Entropy of a five-state model with exclusions up to second neighbours on the square lattice

Each site of the infinite square lattice is in one of the states a, b, c, d, e. Horizontal, vertical and diagonal neighbours may not form the pairs cd, ce, de or ee, in either order. All allowed configurations have weight 1. Bound κ = lim Z^(1/N), where Z sums these weights on a rectangle of N sites with free boundaries. The entropy per site is ln κ.

Bounds are rounded outwards (lower ones down, upper ones up). Gaps and percentages come from the printed numbers.

Let λₙ and μₙ be the growth factors of Z per row on an open strip and on a cylinder, with rows of n sites. Building Z column by column instead uses a matrix S that is symmetric, because the weights are mirror symmetric. Rayleigh's principle for S, with half of a strip as trial vector, gives κ^(n−m) ≥ λₙ/λₘ for odd m < n, and tr Sⁿ gives κⁿ ≤ μₙ for even n (Calkin–Wilf).

Each growth factor is the top eigenvalue of a transfer matrix T. Rows equivalent under spatial symmetry, exchanging c with d or exchanging a with b form one class, as do those joined by a slash, which continue alike. Entry (i, j) sums the weights of all rows of class j that can follow one of class i. Rows that are forbidden, or that nothing can follow, are left out.

Strip of 1, on a, c, e: T = [2 2 1; 2 1 0; 2 0 0] has the characteristic factor x³ − 3x² − 4x + 2, so λ₁ ≈ 3.8951.
Strip of 2, on aa/ab, ac/cc, ae: T = [4 10 4; 4 5 0; 4 0 0] has the characteristic factor x³ − 9x² − 36x + 80, so λ₂ ≈ 11.522. Closing it changes nothing, so μ₂ = λ₂.
Strip of 3, on aaa/aab/aba, aac/abc, aae/abe, aca/acb/acc/cac/ccc, aea/aeb/eae, cad, cae: T = [8 16 8 22 6 4 8; 8 12 4 11 0 2 2; 8 8 4 0 0 0 0; 8 8 0 11 0 0 0; 8 0 0 0 0 0 0; 8 8 0 0 0 2 0; 8 4 0 0 0 0 0] maps (56, 36, 22, 28, 12, 21, 16) to (2100, 1350, 824, 1044, 448, 778, 592), so 592/16 ≤ λ₃ ≤ 1350/36. Numerically, λ₃ ≈ 37.419.
Cylinder of 3, on aaa/aab, aac/abc/acc/ccc, aae/abe: T = [8 38 12; 8 19 0; 8 0 0] has the characteristic factor x³ − 27x² − 248x + 1824, so μ₃ ≈ 32.858.
Strip of 4, on aaaa/aaab/aaba/aabb/abab/abba, aaac/aabc/abac/abbc, aaae/aabe/abae/abbe, aaca/aacb/aacc/abca/abcb/abcc, aaea/aaeb/abea/abeb, acac/acbc/acca/accb/accc/caac/cabc/cacc/cccc, acad/acbd/cadd, acae/acbe/caae/cabe/ccae, aeac/aebc, aeae/aebe/eaae/eabe, caad/cabd: T = [16 32 16 48 16 50 24 40 16 12 8; 16 24 8 36 8 25 12 10 4 0 4; 16 16 8 24 8 0 0 0 0 0 0; 16 24 8 24 0 25 6 10 0 0 4; 16 16 8 0 0 0 0 0 0 0 0; 16 16 0 24 0 25 0 0 0 0 0; 16 16 0 12 0 0 6 0 0 0 4; 16 8 0 12 0 0 0 0 0 0 0; 16 8 0 0 0 0 0 0 0 0 0; 16 0 0 0 0 0 0 0 0 0 0; 16 16 0 24 0 0 12 0 0 0 4] maps (43, 27, 16, 23, 11, 18, 13, 10, 8, 6, 16) to (5028, 3182, 1888, 2708, 1248, 2122, 1538, 1180, 904, 688, 1892), so 904/8 ≤ λ₄ ≤ 1538/13. Numerically, λ₄ ≈ 117.50.
Cylinder of 4, on aaaa/aaab/aabb/abab, aaac/aabc/abac, aaae/aabe/abae, aacc/abcc/acac/acbc/accc/cccc, acad/acbd, acae/acbe, aeae/aebe: T = [16 64 32 66 16 32 8; 16 40 8 33 4 4 0; 16 16 8 0 0 0 0; 16 32 0 33 0 0 0; 16 16 0 0 4 0 0; 16 8 0 0 0 0 0; 16 0 0 0 0 0 0] maps (20, 11, 5, 10, 5, 4, 3) to (2076, 1166, 536, 1002, 516, 408, 320), so 1002/10 ≤ μ₄ ≤ 536/5. Numerically, μ₄ ≈ 103.64.

Each eigenvalue lies between a Rayleigh quotient and the largest ratio (Tv)ᵢ/vᵢ of a positive vector (Collatz–Wielandt), and what follows uses those enclosures unrounded, or the exact values. The table takes the best m, and gives the least gap so far in ln κ over the entropy, Δ ≈ 1.15 per site. The time at n = 5 includes finding μ₅.
n | m | κ ≥ | κ ≤ | gap/Δ | time
2 | 1 | 2.9580 | 3.3944 | 12% | <0.01 s
3 | 1 | 3.0994 | – | 7.9% | <0.01 s
4 | 3 | 3.1400 | 3.1907 | 1.4% | 0.02 s
5 | 3 | 3.1591 | – | 0.87% | 0.06 s
6 | 5 | 3.1647 | 3.1726 | 0.22% | 0.5 s
7 | 5 | 3.1671 | – | 0.15% | 0.6 s
8 | 7 | 3.1678 | 3.1694 | 0.044% | 14 s

Parity matters here: λ₃/λ₂ = 3.248 exceeds κ. The trial vector may also weight the states a, b, c, d, e along each side of the strip: (3, 3, 2, 2, 1) lifts √(λ₃/λ₁) from 3.0994 to 3.1586, and (4, 5, 3, 3, 1) lifts √(λ₅/λ₃) from 3.1591 to 3.1681.

Altogether 3.1681 ≤ κ ≤ 3.1694, so 1.15313 ≤ ln κ ≤ 1.15355. Averaging each interaction independently, like Pauling, gives κ ≈ 5 × (18/25)² × 324/625 = 1.3437, whose logarithm lies 75% of Δ below the lower bound.